Seven strictly correlated electrons in a row of three model atoms

On a continuous line, the density ρ is a sum of normalized peaks, with weights 3 for exp(−3|x|), 0.9 for exp(−|x − 3|) and 3.1 for exp(−|x − 5|). Pairs at distance d repel with w = 1/d − 1/√(d² + 16). V is the least mean repulsion of any plan, a joint distribution of the seven positions with density ρ.

Bounds on the repulsion are rounded outwards (lower ones down, upper ones up). Gaps come from the printed numbers.

Let N(x) be the mean number to the left of x. For falling, convex w, Seidl's plan is optimal (Colombo, De Pascale and Di Marino): draw t uniformly from (0, 1), and put the electrons where N(x) = t, t + 1, t + 2, t + 3, t + 4, t + 5 and t + 6. It keeps the count in every interval as steady as whole numbers allow. Here the electrons' territories meet at x = −0.14, 0.12, 0.96, 3.54, 4.73 and 5.48.

To bound its energy, cut t into K equal slices. Since w is convex, a pair's mean repulsion in a slice is at least w at its mean distance (Jensen), and at most the chord of w there, drawn across all distances that the positions' ranges allow (w at the least, if they are unbounded). For K = 5, with the chords from unrounded positions:
t | ranges of the positions | mean positions | repulsion ≥ | ≤
0 to 0.2 | −∞ to −0.70, −0.14 to −0.08, 0.12 to 0.19, 0.96 to 1.84, 3.54 to 3.85, 4.73 to 4.88, 5.48 to 5.70 | −1.088, −0.113, 0.157, 1.365, 3.700, 4.803, 5.584 | 8.85 | 10.86
0.2 to 0.4 | −0.70 to −0.46, −0.08 to −0.03, 0.19 to 0.28, 1.84 to 2.50, 3.85 to 4.12, 4.88 to 5.01, 5.70 to 5.99 | −0.565, −0.056, 0.236, 2.202, 3.992, 4.943, 5.837 | 9.56 | 10.22
0.4 to 0.6 | −0.46 to −0.32, −0.03 to 0.02, 0.28 to 0.40, 2.50 to 2.91, 4.12 to 4.36, 5.01 to 5.14, 5.99 to 6.39 | −0.384, −0.008, 0.339, 2.717, 4.245, 5.072, 6.177 | 9.72 | 10.30
0.6 to 0.8 | −0.32 to −0.22, 0.02 to 0.06, 0.40 to 0.59, 2.91 to 3.22, 4.36 to 4.56, 5.14 to 5.29, 6.39 to 7.09 | −0.2674, 0.0394, 0.4859, 3.0625, 4.4599, 5.2154, 6.6999 | 9.43 | 10.03
0.8 to 1 | −0.22 to −0.14, 0.06 to 0.12, 0.59 to 0.96, 3.22 to 3.54, 4.56 to 4.73, 5.29 to 5.48, 7.09 to ∞ | −0.1813, 0.0931, 0.7428, 3.3817, 4.6440, 5.3829, 8.0862 | 8.49 | 9.49

Averaging over the slices, with the last upper bound standing for V in gap/V:
K | V ≥ | V ≤ | gap/V | time
1 | 8.10 | no bound | – | 0.02 s
2 | 8.89 | 15.43 | 70% | 0.03 s
5 | 9.210 | 10.180 | 10% | 0.05 s
20 | 9.299 | 9.377 | 0.84% | 0.2 s
100 | 9.3089 | 9.3146 | 0.061% | 0.9 s
500 | 9.30980 | 9.31030 | 0.0054% | 5 s

The dual certificate is the Kantorovich potential u, whose slope at x is the leftward force from the other electrons when one is at x. With u(−∞) = 0, uncertified and from unrounded positions:
x | ρ | N(x) | the others | u′ | u
−1 | 0.24 | 0.087 | −0.1, 0.2, 1.3, 3.7, 4.8, 5.6 | 2.22 | 1.93
0 | 4.5 | 1.533 | −0.4, 0.4, 2.8, 4.3, 5.1, 6.2 | 0.29 | 9.06
1 | 0.31 | 3.015 | −1.7, −0.1, 0.1, 3.6, 4.7, 5.5 | −1.96 | 2.35
2 | 0.25 | 3.239 | −0.6, −0.1, 0.2, 3.9, 4.9, 5.7 | −0.22 | 1.45
3 | 0.66 | 3.660 | −0.3, 0.0, 0.4, 4.4, 5.2, 6.6 | 0.43 | 1.59
4 | 0.74 | 4.305 | −0.6, −0.1, 0.2, 2.2, 4.9, 5.8 | 0.96 | 2.27
5 | 1.6 | 5.389 | −0.5, 0.0, 0.3, 2.5, 4.1, 6.0 | −0.40 | 3.25
6 | 0.59 | 6.407 | −0.5, 0.0, 0.3, 2.5, 4.1, 5.0 | −1.37 | 1.62
7 | 0.22 | 6.782 | −0.2, 0.1, 0.6, 3.2, 4.5, 5.3 | −0.53 | 0.75
8 | 0.080 | 6.920 | −0.2, 0.1, 0.8, 3.4, 4.7, 5.4 | −0.23 | 0.39
9 | 0.030 | 6.970 | −0.2, 0.1, 0.9, 3.5, 4.7, 5.4 | −0.11 | 0.23
10 | 0.011 | 6.989 | −0.1, 0.1, 0.9, 3.5, 4.7, 5.5 | −0.06 | 0.14

Moving the peaks, with their shapes fixed (K = 200):
centres | V ≥ | V ≤
0, 1.5, 2.5 | 13.7008 | 13.7023
0, 2.25, 3.75 | 10.7491 | 10.7509
0, 4.5, 7.5 | 8.0820 | 8.0838
0, 6, 10 | 7.6165 | 7.6182